Moment hierarchy for the transverse-field Ising ferromagnet on the honeycomb lattice, h = 3

Spins 1/2 with Pauli matrices X, Y, Z sit on the infinite honeycomb lattice. Its 2D cell has two sites (A1, A2), and A2(−1,0) is A2 shifted by (−1,0) cells. Each cell's three bonds are equivalent, with J = −1: A1–A2, A1–A2(−1,0), A1–A2(0,−1).
H = Σ J ZᵢZⱼ − h Σ Xᵢ counts each bond once, with h = 3. Bound the ground-state energy per site, e.

Bounds and proved ranges are rounded outwards (lower ends down, upper ends up), and a tiny safety margin can shift even round values. Gaps and percentages come from the printed numbers.

Let z be the mean of ⟨ZZ⟩ over the bonds and x that of ⟨X⟩ over the sites. Then e = −1.5 z − 3x. Squares give a first bound. Products are symmetrized, so that anticommuting strings cancel, and a string outside H is bounded by ±1.
Call A1 site 0 and A2, A2(−1,0), A2(0,−1) sites 1 to 3, with T₁ = Z₀Z₁+Z₀Z₂+Z₀Z₃ and T₂ = X₀. For V = −1.12 + 0.17 T₁ + T₂,
  0 ≤ V² = 1.2544 − 0.3808 T₁ − 2.24 T₂ + 0.0289 T₁² + 0.34 T₁T₂ + T₂².
On average T₁ = 3z, T₂ = x, T₁² ≤ 9, T₁T₂ = 0 and T₂² = 1, so −1.1424 z − 2.24 x ≥ −2.5145.
Multiplying by 1.313 gives e ≥ −3.30154 + R, with the remainder R = −0.00003 z − 0.05888 x (rounded away from zero). Since z ≤ 1 and x ≤ 1, R ≥ −0.05891. So e ≥ −3.3605.

Any state bounds e from above. These repeat a unit along the given cell vectors, perhaps with commuting or disjoint gates on top, so that interval arithmetic can evaluate them on the infinite lattice.
optimized unit | repeated by | e ≤
two unentangled spins | (1,0) (0,1) | −3 + 10⁻⁶
two spins with 3 commuting gates exp(−iθSᶻSᶻ), one a bond, in local axes | (1,0) (0,1) | −3.1194
one 16-site cluster | (3,−2) (1,2) | −3.1006
one 16-site cluster joined by four 4-site gates | (3,−2) (1,2) | −3.1261

The matrix ⟨P†Q⟩ over any list of operators is positive semidefinite in every state. A ground state averaged over symmetries keeps its energy, so entries can be equated under translations and 12 point operations, and many vanish or coincide by spin symmetries and time reversal. Optimizing over the remaining entries, or moments, is a semidefinite program, whose dual certificate is verified in interval arithmetic. The list is centred on A1, with 1 included, and reach is the sum of an operator's sites' distances from the centre, in bonds. For example, with A1, A2, A2(−1,0), A2(0,−1) as sites 0 to 3, the matrix's real part includes
P \ Q | Z₀ | Z₁ | Z₂ | Z₃ | iY₀
Z₀ | 1 | z | z | z | x
Z₁ | z | 1 | ⟨Z₁Z₂⟩ | ⟨Z₁Z₂⟩ | 0
Z₂ | z | ⟨Z₁Z₂⟩ | 1 | ⟨Z₁Z₂⟩ | 0
Z₃ | z | ⟨Z₁Z₂⟩ | ⟨Z₁Z₂⟩ | 1 | 0
iY₀ | x | 0 | 0 | 0 | 1

rung | operators added (how many) | moments | e ≥ | relative gap to −3.1261 | uncertified z, x | seconds
1 | X, Y, Z to reach 1 (12); H's own bond strings to reach 1 (3) | 8 | −3.1852 | 1.9% | 0.30, 0.91 | <0.1
2 | X, Y, Z to reach 5 (138); H's own bond strings to reach 9 (57) | 156 | −3.1331 | 0.22% | 0.19, 0.95 | 0.2
3 | other Pauli strings on bonds to reach 3 (72) | 377 | −3.1289 | 0.090% | 0.18, 0.95 | 0.6
4 | products of spins two steps apart to reach 2 (81) | 776 | −3.1287 | 0.083% | 0.18, 0.95 | 1
5 | three-spin products to reach 2 (81) | 1325 | −3.1286 | 0.080% | 0.18, 0.95 | 3
6 | X, Y, Z to reach 7 (255); H's own bond strings to reach 11 (81); other Pauli strings on bonds to reach 5 (168); products of spins two steps apart to reach 4 (243); three-spin products to reach 3 (243) | 4821 | −3.1286 | 0.080% | 0.18, 0.95 | 48
Three-spin products live on connected triples. Here and below, a list inherits the bound of any list that it contains, where that is higher than its own solve gave.

Starting from rung 5's −3.1286, each group of operators is either dropped or extended by one shell, and the extensions' gains were used to choose rung 6:
operators | e ≥ if dropped | next reach (how many) | moments | e ≥ if extended
X, Y, Z | −3.1335 | 6 (192) | 1663 | −3.1286
H's own bond strings | −3.1286 | 11 (81) | 1495 | −3.1286
other Pauli strings on bonds | −3.1288 | 5 (168) | 1832 | −3.1286
products of spins two steps apart | −3.1287 | 4 (243) | 2217 | −3.1286
three-spin products | −3.1287 | 3 (243) | 1639 | −3.1286
Dropping X, Y, Z costs most, 0.0049 or 196% of that rung's gap.

Rung 5 raises the −3.3605 worked out above to −3.1286, with a separate certificate that isn't printed. So −3.1286 ≤ e ≤ −3.1261, which is 0.1261 to 0.1286 below the unentangled state's −3. Quantum Monte Carlo on 968 sites at temperature 1/10 gives an uncertified −3.1287 ± 0.0008, which is 0.0001 below the lower bound, but within its error of it. Minimizing and maximizing a mean under rung 5 and e ≤ −3.1261 bounds it too.
symmetry-averaged mean | rung 6, uncertified | best trial state | proved range
z | 0.178 | 0.170 | 0.151 to 0.206
x | 0.954 | 0.957 | 0.939 to 0.967
ZZ on A1–A1(1,0) (2 steps) | 0.051 | not run | 0.027 to 0.080
ZZ on A1–A2(1,−1) (3 steps) | 0.028 | not run | −0.001 to 0.061
ZZ on A1–A2(1,0) (3 steps) | 0.017 | not run | −0.005 to 0.046
ZZ on A1–A1(1,1) (4 steps) | 0.010 | not run | −0.013 to 0.040
ZZ on A1–A1(2,0) (4 steps) | 0.007 | not run | not run

At other values of h, rung 5 and a state with commuting gates, its repeating unit and angles chosen afresh for each row, give these bounds, beside the rung's uncertified means:
h | e ≥ | e ≤ | relative gap | z | x | ZZ on A1–A1(1,0)
0 | −1.5001 | −1.4999 | 0.013% | 1.00 | 0.00 | 1.00
1 | −1.6697 | −1.6689 | 0.048% | 0.88 | 0.35 | 0.88
2 | −2.2221 | −2.2052 | 0.77% | 0.44 | 0.78 | 0.36
4 | −4.0951 | −4.0913 | 0.093% | 0.13 | 0.98 | 0.03
5 | −5.0757 | −5.0737 | 0.039% | 0.10 | 0.98 | 0.02
7 | −7.0539 | −7.0531 | 0.011% | 0.07 | 0.99 | 0.01